Frustrating spins 1 on a square pyramid

All 5 sites have spin s = 1. H = Σ J Sᵢ·Sⱼ over 8 bonds:
J = 2 on 1–5, 2–5, 4–5
J = 1 on 2–3, 3–4
J = x on 1–2, 1–4, 3–5
As x rises from 0, bound the first point x* at which the ground state's total spin changes.

Bounds are rounded outwards (lower ones down, upper ones up), and the intercepts and slopes of the states' lines are rounded up. Percentages come from the printed bounds.

Write H = A + xB. For x ≤ 0, Lieb–Mattis applies to the sublattices {1,2,4} and {3,5}, of spins 3×1 = 3 and 2×1 = 2, so S = 1. Let E be the lowest energy with S = 1, and F that of the other 5 sectors. Certified diagonalization (<0.1 s) gives, at x = 0:
S | multiplets | energy ≥ | slope ⟨B⟩ ≤
0 | 6 | −8.646 | −0.110
1 | 15 | −10.814 | 2.852
2 | 15 | −9.170 | 2.409
3 | 10 | −6.407 | 1.819
4 | 4 | −0.259 | 2.467
The one sector left out has energy ≥ 7.999.

Split B into solvable pieces, with S(…) summing spins:
  S₁·S(2,4) ≥ −1×(2 + 1) = −3
  S₃·S₅ ≥ −1×(1 + 1) = −2
So B ≥ −3 − 2 = −5. By Weyl, F ≥ −9.17 − 5x while E's state at x = 0 gives E ≤ −10.813 + 2.852x, so x* ≥ 1.643/7.852 ≥ 0.209.

E and F are concave, so they lie above their chords and below their states' lines ⟨A⟩ + x⟨B⟩. The spin holds while one of E's lines is under F's chords, and has changed once one of F's lines is under E's chords. A coarse scan first finds the spin changed at x = 1, so start there.
x = 1: E ≥ −8.792 with line −8.524 − 0.266x, and F ≥ −9.001 (S = 0) with line −7.999 − 0.999x.
  −10.813 + 2.852x minus F's chord is −1.643 at 0 and 1.04 at 1, so x* ≥ 1×1.643/2.683 ≥ 0.61.
  −7.999 − 0.999x minus E's chord is 2.815 at 0 and −0.206 at 1, so x* ≤ 1×2.815/3.021 ≤ 0.94.
x = 0.8: E ≥ −8.88 with line −9.816 + 1.171x, and F ≥ −8.849 (S = 0) with line −8.401 − 0.558x.
  [0, 0.8] is safe: at worst, at 0.8, −8.879 < −8.849.
  −9.816 + 1.171x minus F's chord is −0.0302 at 0.8 and 0.356 at 1, so x* ≥ 0.8 + 0.2×0.0302/0.3862 ≥ 0.815.
  −8.401 − 0.558x minus E's chord is 0.0326 at 0.8 and −0.167 at 1, so x* ≤ 0.8 + 0.2×0.0326/0.1996 ≤ 0.833.
x = 0.84: E ≥ −8.8385 with line −9.581 + 0.8841x, and F ≥ −8.8727 (S = 0) with line −8.3477 − 0.6249x.
  −9.816 + 1.171x minus F's chord is −0.0302 at 0.8 and 0.04034 at 0.84, so x* ≥ 0.8 + 0.04×0.0302/0.07054 ≥ 0.8171.
  −8.3477 − 0.6249x minus E's chord is 0.03238 at 0.8 and −0.034116 at 0.84, so x* ≤ 0.8 + 0.04×0.03238/0.066496 ≤ 0.8195.

So 0.8171 ≤ x* ≤ 0.8195. The width is 0.29% of the lower end, and Weyl's bound reached 26% of that end. To first order in x, S = 0 would cross at (−8.646 + 10.814)/(2.852 + 0.11) ≈ 0.732. Classical spins start to cant near 0.610. Further diagonalization finds a ground state with S = 0 at x = 0.822, 1, 1.5, 2 and 3; S = 1 at x = 5 and 10.